A donor in a flat parabolic wire

The confinement has ω_x = 0.25. In effective atomic units and without spin, H = ½p² + 0.03125x² − 1/r. Enclose E, the lowest level with odd parity under x → −x and even parity under y → −y, in the 2D continuum.

Bounds, including intermediate ones, are rounded outwards (lower ones down, upper ones up), and each ε up to which W ≥ 0 is proved is rounded down. Gaps and percentages come from the printed numbers.

Expanded, H = H₀ − 1/r with H₀ = ½p² + 0.03125x². Its normal modes have Ω = 0.25 along x, with one quantum of 0.25 for the odd parity, and motion along y is free. So its spectrum in the sector starts at E₀ = 0.375.

Dropping the harmonic terms leaves the Coulomb level n = 3/2, so E ≥ −2/9. Giving 0.38p² to the attraction puts its level n = 3/2 at −(2/9)/0.76. Then H₀ − 0.38p² starts at 0.375·√0.24 ≥ 0.1837. Together, E ≥ −0.1087. From above, the trial function r e^(−λr) with n, abs(m) = 3/2, 1 has ⟨H⟩ = 0.5λ² − (2/3)λ + (15/128)/λ², and λ = 0.94 gives E ≤ −0.0522.

To prove E ≥ ε, show that H − ε has no negative eigenvalue. For a share t of the kinetic energy, write H − ε = [t(p² + λ²)/2 − 1/r] + W. The bracket is diagonal in the Sturmians, which are Coulomb functions with the common exponent λ and ⟨1/r⟩ = 1. Its entries are tλn − 1, with n = radial nodes + |m| + ½, so only the first few are negative. If W ≥ 0, then W ≥ WP(PWP)⁻¹PW for any projector P (Aronszajn), and with P on a few Sturmians that leaves a finite matrix. For one function φ, with w = ⟨s, Wφ⟩ on each Sturmian s, the determinant changes sign, so that one negative eigenvalue is lifted, if ⟨φ, Wφ⟩ + Σw²/(tλn − 1) < 0. Sturmians left out of a table have w = 0.

Take t = 0.617, λ = 1 and ε = −0.0773. Then H₀ − 0.3085p² starts at 0.375·√0.383 ≥ 0.23207. That is at least ε + tλ²/2 = 0.2312, so W ≥ 0. For the single Sturmian φ with n, abs(m) = 3/2, 1,
  Wφ = [0.5745/r − 0.4227 + 0.03125x²]φ.
The table has each operator's element between s and φ at λ = 1. By scaling, w is their sum with the weights −0.4227 and 0.03125, plus 0.5745 for s = φ.
s (n, abs(m)) | overlap | x² | w | tλn − 1 | w²/(tλn − 1)
3/2, 1 | 3/2 | 45/8 | 0.11623 | −0.0745 | −0.18133
5/2, 1 | −√3/2 | −45√3/8 | 0.061607 | 0.5425 | 0.0069962
7/2, 1 | 0 | 45√6/16 | 0.21529 | 1.1595 | 0.039974
7/2, 3 | 0 | 21√10/16 | 0.12970 | 1.1595 | 0.014508
9/2, 1 | 0 | −9√10/16 | −0.055587 | 1.7765 | 0.0017393
9/2, 3 | 0 | −3√70/16 | −0.049023 | 1.7765 | 0.0013528
The last column and ⟨φ, Wφ⟩ = 0.11623 add up to −5.3e-4 < 0. That lifts the bracket's only negative entry, so E ≥ −0.0773.

A mixture φ = Σ c·s does better, at t = 0.53, λ = 1.1 and ε = −0.072. Then H₀ − 0.265p² starts at 0.375·√0.47 ≥ 0.25708. That covers ε + tλ²/2 = 0.24865. With ⟨X⟩ for ⟨s, Xφ⟩ at λ = 1.1,
  w = ⟨s, Wφ⟩ = 0.517·n·c − 0.533⟨1⟩ + 0.03125⟨x²⟩.
s (n, abs(m)) | c | ⟨1⟩ | ⟨x²⟩ | w | tλn − 1 | w²/(tλn − 1)
3/2, 1 | 20 | 29.635 | 98.188 | 2.783 | −0.1255 | −61.71
5/2, 1 | −3 | −21.28 | −173.9 | 2.030 | 0.4575 | 9.007
7/2, 1 | −1 | 0.6751 | 112.3 | 1.340 | 1.0405 | 1.726
7/2, 3 | −1 | −3.182 | 52.98 | 1.542 | 1.0405 | 2.285
9/2, 1 | 0 | 1.7604 | −0.0061799 | −0.9385 | 1.6235 | 0.5425
9/2, 3 | 0 | 1.2026 | 0.78278 | −0.6165 | 1.6235 | 0.23
11/2, 1 | 0 | 0 | −28.77 | −0.8991 | 2.2065 | 0.37
11/2, 3 | 0 | 0 | −23.54 | −0.7356 | 2.2065 | 0.25
11/2, 5 | 0 | 0 | −18.335 | −0.5730 | 2.2065 | 0.15
13/2, 1 | 0 | 0 | 8.587 | 0.2683 | 2.7895 | 0.026
13/2, 3 | 0 | 0 | 7.583 | 0.2370 | 2.7895 | 0.020
13/2, 5 | 0 | 0 | 5.528 | 0.1728 | 2.7895 | 0.011
Here Σ cw = 46.69 and the last column sums to −47.09. Their total is negative, so E ≥ −0.072.

Now P takes all Sturmians with n ≤ N. The upper bound is Rayleigh–Ritz's in the same shells, with its own λ, and both are checked in interval arithmetic.
N | functions | λ | t | lower | upper | gap/binding | seconds, given λ
3/2 | 1 | 1 | 0.617 | −0.0772 | −0.052 | 0.057 | 0.01
5/2 | 2 | 1.4 | 0.377 | −0.0742 | −0.0629 | 0.025 | 0.01
7/2 | 4 | 1.1 | 0.538 | −0.07124 | −0.0692 | 0.0046 | 0.02
11/2 | 9 | 1.1 | 0.537 | −0.07056 | −0.070337 | 5.0e-4 | 0.01
15/2 | 16 | 1.5 | 0.33 | −0.070423 | −0.0703982 | 5.6e-5 | 0.01
21/2 | 30 | 1.5 | 0.33 | −0.07040657 | −0.07040619 | 8.5e-7 | 0.01
The binding energy obeys 0.44540619 ≤ E₀ − E ≤ 0.44540657, and relative gaps use its lower end. The earlier lower bounds fall short of the best upper one by 34% (free atom), 8.6% (shared kinetic energy), 1.5% (one-function projection) and 0.36% (mixture).

Perturbation theory from −2/9 adds 135/512 at first order, and −0.4967 (|m| = 1) and −0.06996 (|m| = 3) at second order. Its total, −0.525, is below the best lower bound by 102% of the binding energy.

Keeping only the lowest angular momenta, at N = 15/2 and the same λ, with t searched afresh:
max abs(m) | its weight in ψ at N = 21/2 (uncertified) | lower | upper
1 | 0.9887 | −0.0724 | −0.0650
3 | 0.0109 | −0.070503 | −0.07016
5 | 3.1e-4 | −0.070426 | −0.070387

At N = 15/2 and λ = 1.5, a small t leaves more Sturmians with tλn < 1, and a large t makes W ≥ 0 fail sooner:
t | 1/(tλ) | W ≥ 0 is proved up to ε = | lower
0.03 | 22.2 | 0.3355 | none found
0.08 | 8.33 | 0.2696 | −0.40
0.2 | 3.33 | 0.1104 | −0.070455
0.33 | 2.02 | −0.0643 | −0.070423
0.66 | 1.01 | −0.5239 | −0.524

The best Ritz function's moments (uncertified), with the first trial's in brackets, are ⟨1/r⟩ ≈ 0.595 (0.627), ⟨x²⟩ ≈ 3.64 (4.24) and ⟨y²⟩ ≈ 1.78 (1.41).

Other levels, bounded the same way:
sector | level | lower | upper | level − E ≥ | ≤
even in x, even in y | 1 | −1.99420 | −1.99419 | −1.92380 | −1.92378
even in x, odd in y | 1 | −0.16685 | −0.16684 | −0.09645 | −0.09643
odd in x, odd in y | 1 | 0.18330 | 0.18331 | 0.25370 | 0.25372

Varying a factor on the confining frequencies:
factor | E₀ | binding at least | at most
0.3 | 0.1125 | 0.31393 | 0.31394
0.7 | 0.2625 | 0.39711 | 0.39712
1 | 0.375 | 0.44540 | 0.44541
1.4 | 0.525 | 0.49931 | 0.49933